Three-index conditions on a few orbitals: quartet FCrO, (9e, 8o)

The model geometry, chosen for the quartet, is Cs, with these bond lengths in Å: Cr–O 1.57; Cr–F 1.74. Angle: F–Cr–O 136°. H is the Coulomb Hamiltonian of 9 electrons in the 8 natural orbitals of a ⁴A″ CASSCF/cc-pVDZ solution, with 16 inner orbitals (13 a′, 3 a″) kept full. This finite model is defined by its integrals in double precision, and its lower bounds say nothing about the continuum.

Orbitals (Cs labels; main atomic weights):
1 (a′): π(Cr–O); O 2p 85%, Cr 3d 13%
2 (a′): σ(Cr–O); O 2p 72%, Cr 3d 26%
3 (a″): π(Cr–O); O 2p 73%, Cr 3d 26%
4 (a′): mixed; Cr 3d 70%, Cr 4s 14%
5 (a′), 6 (a″): Cr 3d
7 (a″): π*(Cr–O); Cr 3d 68%, O 2p 26%
8 (a′): σ*(Cr–O); Cr 3d 64%, O 2p 25%

The determinant Φ with occupations |22211100⟩ and unpaired spins up lies at −1217.5866 hartree. E is H's lowest quartet eigenvalue, in millihartree (mEh) from there, and −E will be called the correlation energy. On which orbitals must T1 and T2′ be imposed to mend the DQG lower bound?

Energy bounds are rounded outwards (lower ones down, upper ones up). The gaps and percentages that follow come from the printed numbers.

⟨H⟩ is linear in the one- and two-electron density matrices (the moments), so its minimum under conditions that every state obeys is a lower bound, here certified in interval arithmetic. The minimizing moments are called the optimum. With annihilators a, occupations n = a†a and their total N, ⟨B†B⟩ ≥ 0 for any linear combination B of monomials aa (D), a†a† (Q) or a†a (G). For aaa (T1) or a†aa (T2), the three-electron terms cancel in ⟨B†B + BB†⟩ ≥ 0. T2′ is ⟨B†B + CC†⟩ ≥ 0, where C is of type a†aa and B adds single annihilators to it. The moments are averaged over the quartet (Ψ's below, too), and obey the sum rules ⟨S²⟩ = 15/4 and ⟨X(N − 9)⟩ = 0 for X = 1 or a†a.

Full CI (680 ⁴A″ functions) gives a state Ψ with the leading weights |22211100⟩ 0.870, |21111111⟩ 0.034, |22011120⟩ 0.022, |22111110⟩ 0.019, |20211102⟩ 0.017, |21211101⟩ 0.013 and occupations 1.982, 1.900, 1.883, 1.017, 1.000, 0.999, 0.118, 0.100. Ψ proves E ≤ −142.78 and is numerically exact, so a lower bound's gap to that is its own slack. DQG gives E ≥ −168.5 in 0.3 s, a gap of 25.72 mEh, or 18% of the correlation energy.

Restricted to k orbitals, T1 and T2′ are matrices with one row for each operator, or k(2k² − k + 1) spin-adapted rows. The DQG optimum, with (uncertified) occupations 1.971, 1.880, 1.860, 0.978, 1.002, 1.003, 0.174, 0.134, violates them by over 10⁻⁵ on 14 of the 28 pairs, 49 of the 56 triples and 70 of the 70 quadruples of orbitals. An eigenvalue is the least value of a condition's mean square over B with coefficients of norm 1. Each line below adds the conditions on one of the most violated sets to DQG, or on all sets of a size at once, as separate matrices.
orbitals | rows | lowest eigenvalue | E ≥ | DQG gap closed
{1,4} | 14 | −0.011 | −168.2 | 1.2%
{6,8} | 14 | −0.0086 | −168.4 | 0.4%
{3,5,7} | 48 | −0.030 | −167.6 | 3.5%
{2,5,8} | 48 | −0.027 | −167.8 | 2.7%
{3,6,7} | 48 | −0.027 | −167.6 | 3.5%
{3,5,7,8} | 116 | −0.034 | −167.2 | 5.1%
{3,4,5,7} | 116 | −0.032 | −167.1 | 5.4%
{3,6,7,8} | 116 | −0.031 | −167.3 | 4.7%
{2,4,5,8} | 116 | −0.031 | −167.0 | 5.8%
all pairs | 392 | – | −167.9 | 2.3%
all triples | 2688 | – | −163.4 | 20%
all quadruples | 8120 | – | −159.84 | 34%

Now grow the best of those quadruples, 2 [σ(Cr–O)], 4 [mixed], 5 [Cr 3d] and 8 [σ*(Cr–O)], by adding each time the orbital that exposes the lowest eigenvalue. The DQG optimum violates T1 on the set. Take B₁ = a₈↓a₈↑a₅↑ and B₂ = a₈↑a₅↓a₂↑ (braces are anticommutators).
rounded mean of | Ψ | DQG
{B₁†, B₁} = n₅↑n₈↑n₈↓ + (1−n₅↑)(1−n₈↑)(1−n₈↓) = 1 − n₅↑ − n₈↑ − n₈↓ + n₅↑n₈↑ + n₅↑n₈↓ + n₈↑n₈↓ | 0.470 | 0.469
{B₂†, B₂} = n₂↑n₅↓n₈↑ + (1−n₂↑)(1−n₅↓)(1−n₈↑) | 0.007 | 0.000
{B₁†, B₂} = −[n₈↑ + (1−n₈↑)]a†₅↑a†₈↓a₅↓a₂↑ = −a†₅↑a†₈↓a₅↓a₂↑ | 0.038 | 0.061
In the last column B₂ has a mean square of about zero, which by Cauchy–Schwarz leaves no room for such a cross term. For B = B₁ − 5B₂, ⟨B†B + BB†⟩ = 0.469 + 25×0.000 − 10×0.061 = −0.141, against 0.265 in Ψ.
The DQG optimum violates T2′ on the set. Take B₁ = a†₅↓a₂↓a₂↑ and B₂ = a†₅↑a₈↑a₂↑.
rounded mean of | Ψ | DQG
{B₁†, B₁} = n₂↑n₂↓(1−n₅↓) + (1−n₂↑)(1−n₂↓)n₅↓ = n₅↓ + n₂↑n₂↓ − n₂↑n₅↓ − n₂↓n₅↓ | 0.471 | 0.465
{B₂†, B₂} = n₂↑(1−n₅↑)n₈↑ + (1−n₂↑)n₅↑(1−n₈↑) | 0.008 | 0.001
{B₁†, B₂} = [n₂↑ + (1−n₂↑)]a†₂↓a†₅↑a₈↑a₅↓ = a†₂↓a†₅↑a₈↑a₅↓ | −0.038 | −0.061
In the last column the cross term's size exceeds the Cauchy–Schwarz limit √(0.465×0.001) = 0.022. For B = B₁ + 5B₂, ⟨B†B + BB†⟩ = 0.465 + 25×0.001 − 10×0.061 = −0.120, against 0.291 in Ψ. With 116 rows on {2,4,5,8} (0.4 s), E ≥ −167.0: 5.8% of the DQG gap is closed.

Adding orbital 1, 3, 6 or 7 would expose an eigenvalue of −0.012, −0.0058, −0.030 or −0.0084, so 6 [Cr 3d] is next. The previous optimum violates T1 on the enlarged set. For B = a₈↑a₆↓a₆↑, {B†, B} = n₆↑n₆↓n₈↑ + (1−n₆↑)(1−n₆↓)(1−n₈↑) = 1 − n₆↑ − n₆↓ − n₈↑ + n₆↑n₆↓ + n₆↑n₈↑ + n₆↓n₈↑ has the mean 0.001 in Ψ, but −0.010 in that optimum.
The previous optimum violates T2′ on the enlarged set. For B = a†₂↓a₆↓a₆↑, {B†, B} = (1−n₂↓)n₆↑n₆↓ + n₂↓(1−n₆↑)(1−n₆↓) = n₂↓ − n₂↓n₆↑ − n₂↓n₆↓ + n₆↑n₆↓ has the mean 0.001 in Ψ, but −0.009 in that optimum. With 230 rows on {2,4,5,6,8} (0.5 s), E ≥ −165.7: 11% of the DQG gap is closed.

Adding orbital 1, 3 or 7 would expose an eigenvalue of −0.010, −0.013 or −0.028, so 7 [π*(Cr–O)] is next. The previous optimum violates T1 on the enlarged set. For B = a₇↑a₆↓a₆↑, {B†, B} = n₆↑n₆↓n₇↑ + (1−n₆↑)(1−n₆↓)(1−n₇↑) = 1 − n₆↑ − n₆↓ − n₇↑ + n₆↑n₆↓ + n₆↑n₇↑ + n₆↓n₇↑ has the mean 0.001 in Ψ, but −0.008 in that optimum.
The previous optimum violates T2′ on the enlarged set. Take B₁ = a†₅↓a₇↓a₆↑ and B₂ = a†₈↓a₆↓a₆↑.
rounded mean of | Ψ | optimum
{B₁†, B₁} = (1−n₅↓)n₆↑n₇↓ + n₅↓(1−n₆↑)(1−n₇↓) = n₅↓ − n₅↓n₆↑ − n₅↓n₇↓ + n₆↑n₇↓ | 0.331 | 0.325
{B₂†, B₂} = n₆↑n₆↓(1−n₈↓) + (1−n₆↑)(1−n₆↓)n₈↓ | 0.001 | 0.003
{B₁†, B₂} = [n₆↑ + (1−n₆↑)]a†₇↓a†₈↓a₆↓a₅↓ = a†₇↓a†₈↓a₆↓a₅↓ | −0.007 | −0.047
In the last column the cross term's size exceeds the Cauchy–Schwarz limit √(0.325×0.003) = 0.031. For B = B₁ + 5B₂, ⟨B†B + BB†⟩ = 0.325 + 25×0.003 − 10×0.047 = −0.070, against 0.286 in Ψ. With 402 rows on {2,4,5,6,7,8} (1.0 s), E ≥ −162.27: 24% of the DQG gap is closed.

Adding orbital 1 or 3 would expose an eigenvalue of −0.014 or −0.036, so 3 [π(Cr–O)] is next. With 644 rows on {2,3,4,5,6,7,8} (2.3 s), E ≥ −155.83: 49% of the DQG gap is closed.

Orbital 1 [π(Cr–O)] comes last. With 968 rows on {1,2,3,4,5,6,7,8} (5.9 s), E ≥ −148.15: 79% of the DQG gap is closed, and 5.37 mEh (3.8% of the correlation energy) is left.

Leaving one orbital out loses part of the full gain, from DQG to T1 and T2′ on all orbitals:
orbital | occupation in Ψ | E ≥ | share of the full gain lost
1 [π(Cr–O)] | 1.982 | −155.83 | 38%
2 [σ(Cr–O)] | 1.900 | −160.51 | 61%
3 [π(Cr–O)] | 1.883 | −159.70 | 57%
4 [mixed] | 1.017 | −157.20 | 44%
5 [Cr 3d] | 1.000 | −159.91 | 58%
6 [Cr 3d] | 0.999 | −159.71 | 57%
7 [π*(Cr–O)] | 0.118 | −162.20 | 69%
8 [σ*(Cr–O)] | 0.100 | −162.30 | 70%

So 7 of the 8 orbitals, with 67% of the rows, bring 62% of what all 8 gain.